The ⁵F terms of f⁶ with a reversed quadrupole force: a test of Hund's first rule by pair counting

Six electrons occupy the 14 states of one l = 3 shell, without spin–orbit coupling. They interact with the Slater–Condon parameters F₂ = −5, F₄ = 9 and F₆ = 1 (F₂ = F²/225, F₄ = F⁴/1089, F₆ = F⁶/7361.64, and F⁰ is dropped). Bound E, the lowest of the two ⁵F terms, and compare it with the term that Hund's rules pick.

Bounds are rounded outwards (lower ones down, upper ones up). Gaps and percentages come from the printed numbers.

H = Σ V_λ n_λ, where n_λ counts the pairs of orbital angular momentum λ, and the V_λ for λ = 0, 1, … are
¹S: 60 F₂ + 198 F₄ + 1716 F₆ = 3198
³P: 45 F₂ + 33 F₄ − 1287 F₆ = −1215
¹D: 19 F₂ − 99 F₄ + 715 F₆ = −271
³F: −10 F₂ − 33 F₄ − 286 F₆ = −533
¹G: −30 F₂ + 97 F₄ + 78 F₆ = 1101
³H: −25 F₂ − 51 F₄ − 13 F₆ = −347
¹I: 25 F₂ + 9 F₄ + F₆ = −43
Hund's term ⁷F occurs once and contains the determinant with m = 3, 2, 1, 0, −1, −2 up. That has n₁ = 15/7, n₃ = 5 and n₅ = 55/7, so E(⁷F) = −7995.

Minimizing ⟨H⟩ over mean n_λ ≥ 0, under conditions that every state obeys, bounds E from below. Of the 15 pairs, spin 2 makes Y = n₁ + n₃ + n₅ = S(S + 1)/2 + 3·6·4/8 = 12 triplets. L = 3 fixes X = 2 n₁ + 6 n₂ + 12 n₃ + 20 n₄ + 30 n₅ + 42 n₆ at 12 + 6·4·12 = 300. So E ≥ −10059, at n₁ = 93/14, n₅ = 75/14 and n₆ = 3. The squares of the charge and spin multipoles of rank k ≤ 6 can't be negative: G_k = 6 + 2 Σ R_k n_λ ≥ 0 and G′_k = 18 + 2 (Σ_(λ odd) − 3 Σ_(λ even)) R_k n_λ ≥ 0, with the 6j symbol R_k = 7(−1)^λ{3 3 λ; 3 3 k}. With v particles unpaired (the seniority), the quasi-spin Casimir gives n₀ = (6 − v)(10 − v)/28. The levels divide into 1 with v = 4 and 1 with v = 6, so n₀ ≤ 3/7.

Each step imposes the violated condition that raises the bound most. Bounds come from the unrounded minima.
1. G₆ = 6 + (1716 n₀ − 1287 n₁ + 715 n₂ − 286 n₃ + 78 n₄ − 13 n₅ + n₆)/858 is −4.04 there. Imposing G₆ ≥ 0 gives E ≥ −8750, at n₁ ≈ 4.75, n₂ ≈ 1.47, n₅ ≈ 7.25 and n₆ ≈ 1.53. In its place, G₃ (which was −5.0) would give −9129 and G′₁ (which was −5.0) would give −9689.
2. G₃ = 6 − (6 n₀ + 3 n₁ − n₂ − 3 n₃ − n₄ + 3 n₅ − n₆)/3 is −5 there. Imposing G₃ ≥ 0 gives E ≥ −8336, at n₁ ≈ 3.89, n₂ ≈ 0.894, n₃ = 5/2, n₅ ≈ 5.61 and n₆ ≈ 2.11.
Now all 12 hold. The linear program's multipliers give a certificate, in which no term after the first is negative in this sector. Using Σ n_λ = 15,
H = −816831/98 + (6735/2) n₀ + 1419 n₄ + (15873/49) G₆ + (1161/14) G₃ − (156/7) (Y − 12) + (387/28) (X − 300) ≥ −816831/98.

The best ⁵F vector in 12 determinants, with n_λ ≈ 0.05, 2.49, 0.46, 3.67, 1.45, 5.85, 1.04, gives E ≤ −5422. Its excess of 2914 over −8336 comes from the certificate's terms (multiplier times value in the unrounded state), led by 1419·1.45 for n₄ (71%), (15873/49)·1.57 for G₆ (17%), (1161/14)·2.22 for G₃ (6%) and (6735/2)·0.0480 for n₀ (6%). The linear program (2 ms) leaves a gap of 113% of 2573, that vector's distance to ⁷F. For O cubic in the fermion operators, O†O + OO† ≥ 0 has no three-body part. These T1 and T2 conditions (80 ms) raise the bound to −7878 (gap 95%).
So 117 ≤ E − E(⁷F) ≤ 2573, with the lower bound from the run with T1 and T2, whose own certificate isn't printed. The ⁵F terms obey Hund's first rule, though the linear program alone can't show it.

Lower and upper bounds on the lowest term of each of these types, measured from ⁷F:
term | how many | linear program | + T1, T2 | at most
⁵S | 1 | 937 | 1384 | 3732
⁵P | 1 | −479 | −50 | 2261
⁵D | 3 | −423 | 8 | 982
⁵F | 2 | −341 | 117 | 2573
⁵G | 3 | −230 | 335 | 1163
⁵H | 2 | −92 | 657 | 1772
⁵I | 2 | 74 | 1045 | 2527
⁵K | 1 | 328 | 1500 | 2258
⁵L | 1 | 726 | 2024 | 3090